Band minimum with anisotropic spin–orbit coupling, in a square lattice with plane group p4gm

A spin-½ particle in the infinite plane has H = p² + 0.3 p₁σy − 0.15 p₂σx + V, where p₁ and p₂ are the components of −i∇ along ∇x and across it (on the side of ∇y), and

V = 0.6 C₁ − 0.3 C₂ + 0.2 C₃
C₁ = cos x cos y
C₂ = cos 2x + cos 2y
C₃ = sin 2x sin y − sin x sin 2y

Lengths are in units of a/2π and energies of (2πħ/a)²/2m, for a square of side a. Reciprocal vectors G = (h, j) have integer entries, and |G|² = h² + j². Bound its least energy E₁ over all Bloch vectors.

Bounds are rounded outwards (lower ones down, upper ones up), and squared distances are rounded up. Percentages come from the printed numbers.

Term by term V ≥ −(0.6×1 + 0.3×2 + 0.2×2) = −1.6, and subdividing the cell proves V ≥ v = −1.21. First bound E₀, the least energy of p² + V, whose eigenfunction is positive and so fully symmetric.

function | t = p² | mean square
f₁ = 1 | 0 | 1
f₂ = cos x cos y | 2 | 1/4
f₃ = cos 2x + cos 2y | 4 | 1
f₄ = sin 2x sin y − sin x sin 2y | 5 | 1/2
f₅ = cos 2x cos 2y | 8 | 1/4
f₆ = cos 3x cos y + cos x cos 3y | 10 | 1/2
f₇ = sin 3x sin 2y − sin 2x sin 3y | 13 | 1/2

C₁f₁ = f₂
C₂f₁ = f₃
C₃f₁ = f₄
Vf₁ = 0.6 f₂ − 0.3 f₃ + 0.2 f₄
C₁f₂ = (1/4) f₁ + (1/4) f₃ + (1/4) f₅
C₂f₂ = f₂ + (1/2) f₆
C₃f₂ = −(1/4) f₄ + (1/4) f₇
Vf₂ = 0.15 f₁ − 0.3 f₂ + 0.15 f₃ − 0.05 f₄ + 0.15 f₅ − 0.15 f₆ + 0.05 f₇

Orthogonal to f₁ and f₂, p² + V ≥ t + v ≥ 4 − 1.21 = 2.79. So E = −0.1 is a lower bound if the Schur complement of p² + V − E on f₁ and f₂ is nonnegative. Each other function lowers that by at most the product of its couplings over t + v − E, which leaves [[a, b], [b, c]], with
a = 0.1 − 0.09/2.89 − 0.02/3.89 ≥ 0.0637
c = 0.45 − 0.0225/2.89 − 0.00125/3.89 − 0.005625/6.89 − 0.01125/8.89 − 0.00125/11.89 ≥ 0.4397
|b| = |0.15 + 0.045/2.89 + 0.005/3.89| ≤ 0.1669
As a > 0 and ac ≥ b², E₀ ≥ −0.1. From above, f₁ + u f₂ has energy (0.3 u + 0.425 u²)/(1 + 0.25 u²), and u = −0.34 gives E₀ ≤ −0.051. More functions give −0.08590 ≤ E₀ ≤ −0.08589.

Without V the least energy is min [p² − 0.3 |p|] = −0.0225, so E₁ ≥ −1.2325. Multiplying the minimizing spinor plane wave by that eigenfunction gives E₁ ≤ E₀ − 0.0225 ≤ −0.1083. Completing squares, H = (p₁ + 0.15σy)² + (p₂ − 0.075σx)² − 0.028125 + V. A gauge field, even a matrix one, can't bring the kinetic energy below that of the spinor's modulus, so this diamagnetic inequality gives E₁ ≥ E₀ − 0.028125 ≥ −0.1141. Or give a share s of p² to the spin terms and the rest to V, and add the two parts' least energies. These rows include the best of s = 0.1, 0.2, …, 0.9:

s | spin part ≥ | lattice part ≥ | E₁ ≥
0.1 | −0.2250 | −0.0972 | −0.3222
0.3 | −0.0750 | −0.1307 | −0.2057
0.5 | −0.0450 | −0.1940 | −0.2390

V's symmetries that keep the two axes, with the spin turned to match, and time reversal leave 1/4 of the zone, a quadrilateral with corners Γ = (0, 0), X = (1/2, 0), X′ = (0, 1/2) and M = (1/2, 1/2). Keep 138 spinor waves, and use H ≥ p² − 0.3 |p| − 1.21 on the rest, with |p| ≥ |G| − max |k|, in a Schur complement at energy 0.5, to get a lower matrix. Cut the domain into cells, and let μ be the lower matrix's least eigenvalue at k, which is at most the lowest band there. For any point c, μ − |k − c|² is concave in k, so its least value at the corners bounds the whole cell. With rounded entries, eight triangles give E₁ ≥ −0.1099:

corners | μ there | c | squared distance to c | least difference
Γ, X′, (1/4, 1/4) | −0.0884, 0.0649, −0.0513 | (0.08, 0.1) | 0.0164, 0.1664, 0.0514 | −0.1048
Γ, (1/8, 0), (1/8, 1/8) | −0.0884, −0.1084, −0.0981 | (0.12, 0.02) | 0.0148, 0.0005, 0.0111 | −0.1092
(1/8, 0), (3/16, 1/16), (1/8, 1/8) | −0.1084, −0.1048, −0.0981 | (0.14, 0.02) | 0.0007, 0.0041, 0.0113 | −0.1094
(1/8, 0), (1/4, 0), (3/16, 1/16) | −0.1084, −0.0998, −0.1048 | (0.15, 0.01) | 0.0008, 0.0101, 0.0042 | −0.1099
(1/8, 1/8), (1/4, 0), (1/4, 1/4) | −0.0981, −0.0998, −0.0513 | (0.19, 0.06) | 0.0085, 0.0072, 0.0397 | −0.1070
(1/4, 0), X, (1/4, 1/4) | −0.0998, 0.0010, −0.0513 | (0.25, 0.03) | 0.0009, 0.0634, 0.0484 | −0.1007
(1/4, 1/4), X′, M | −0.0513, 0.0649, 0.1763 | (0.24, 0.26) | 0.0002, 0.1152, 0.1252 | −0.0515
(1/4, 1/4), X, M | −0.0513, 0.0010, 0.1763 | (0.32, 0.18) | 0.0098, 0.0648, 0.1348 | −0.0638

Ritz's value at about (0.150, 0), found by the bisection below, gives E₁ ≤ −0.108881. The slack is the distance to the best upper bound, as a share of E₀ − E₁ ≈ 0.0230. Now bisect the worst cell repeatedly, each half keeping its parent's bound if that is better. Here the corner values and distances aren't rounded.

method | E₁ ≥ | slack | time
diamagnetic | −0.1141 | 23% | –
sharing, s = 0.3 | −0.2057 | 421% | –
two triangles | −0.1198 | 47% | 36 ms
eight triangles | −0.10915 | 1.2% | 0.2 s
30 triangles | −0.108883 | 0.0087% | 0.9 s

So −0.108883 ≤ E₁ ≤ −0.108881. At Γ the band is at least −0.0884, so the minimum isn't there. The spin terms gain between 1.02 and 1.03 times what they do without V. At other couplings:

spin–orbit terms times | E₀ − E₁ | without V | a near-best k
0.5 | [0.0057, 0.0058] | 0.0056 | (0.08, 0)
1 | [0.0229, 0.0230] | 0.0225 | (0.15, 0)
1.5 | [0.0517, 0.0518] | 0.0506 | (0.23, 0)